The ground-state spin of Ni₁₇ as a ring of 17

All 17 sites are Ni²⁺ (s = 1). H = Σ J Sᵢ·Sⱼ over 17 bonds (model values, cm⁻¹):
J = 10 on the path 1–2–…–17, 1–17
Without diagonalizing, which total spin from 0 to 17 has the least energy E(S)? M is the total Sᶻ.

Bounds are rounded outwards (lower ones down, upper ones up) unless marked “about”. Differences and the percentage come from the printed bounds.

Lieb–Mattis fails on the loop 1–2–3–4–5–6–7–8–9–10–11–12–13–14–15–16–17–1, with its 17 antiferromagnetic bonds. A best collinear state turns 2, 4, 6, 8, 10, 12, 14, 16 down and frustrates 1–17, for an energy −170 + 2×10 = −150 and |M| = 1. A matrix-product state certifies E(0) ≤ −238.04. Any sector with a lower bound above that is out.

Split H − 20M into solvable pieces and their symmetry images, whose minima add up to a lower bound. S(A) sums the spins on the sites A, and a ⊗ b → c gives the sizes of two spins and of their sum. M′ is a piece's own M:
  10 S₁·S₂ − 10M′ is least at 1 ⊗ 1 → 0: 10×(−2) − 10×0 = −20 [17 images]
The pieces' fields total 2×10 = 20 on every site. The sum is −17×20 = −340, so at M = S, E(S) ≥ −340 + 20S. That reaches −238.04 at S ≈ 5.10, and excludes S ≥ 6.

A moment bound minimizes ⟨H⟩ requiring only ⟨O†O⟩ ≥ 0 for spin polynomials O of a given degree (at degree 3, scalars and vectors on connected sites), and that S² acts as S(S+1) in the moments used. Optimality adds two facts about a sector's lowest state: ⟨[H, Sᵢ·Sⱼ×Sₖ]⟩ = 0, and ⟨[O, [H, O]]⟩ ≥ 0 for O = Σ c Sᵢ·Sⱼ. Certified bounds on E(S) (costs are for S = 0), with a dash where one wasn't run:
S | multiplets | degree 1 (8 moments, <0.1 s) ≥ | degree 2 (332, 0.6 s) ≥ | + optimality (332, 0.8 s) ≥ | + degree 3 (468, 1 s) ≥ | trial ≤
0 | 625,992 | −334.22 | −240.64 | −240.01 | −238.79 | −238.04
1 | 1,730,787 | −331.88 | −238.20 | −237.44 | −236.06 | −232.20
2 | 2,448,816 | −327.22 | −232.93 | – | – | –
3 | 2,677,704 | −320.22 | −224.56 | – | – | –
4 | 2,469,624 | −310.89 | −213.07 | – | – | –
5 | 1,983,696 | −299.22 | −198.70 | – | – | –
The spins not listed are already excluded.

Degree 1 removes none; degree 2 removes S = 2 to 5; optimality removes S = 1. E(0) is enclosed to 0.75 cm⁻¹ (0.32% of 238.04). So the ground state has S = 0, and not the collinear 1. The lowest level of another spin lies between −236.06 + 238.04 = 1.98 and −232.2 + 238.79 = 6.59 cm⁻¹ higher. In H − hM, no higher spin crosses before h = 1.98 cm⁻¹, about 2.1 T at g = 2 (0.9337 cm⁻¹ per tesla).

Uncertified, symmetrized ⟨Sᵢ·Sⱼ⟩ at S = 0 in the last relaxation (trial state in brackets), for one bond of each symmetry class: −1.40 (−1.40) on 1–2.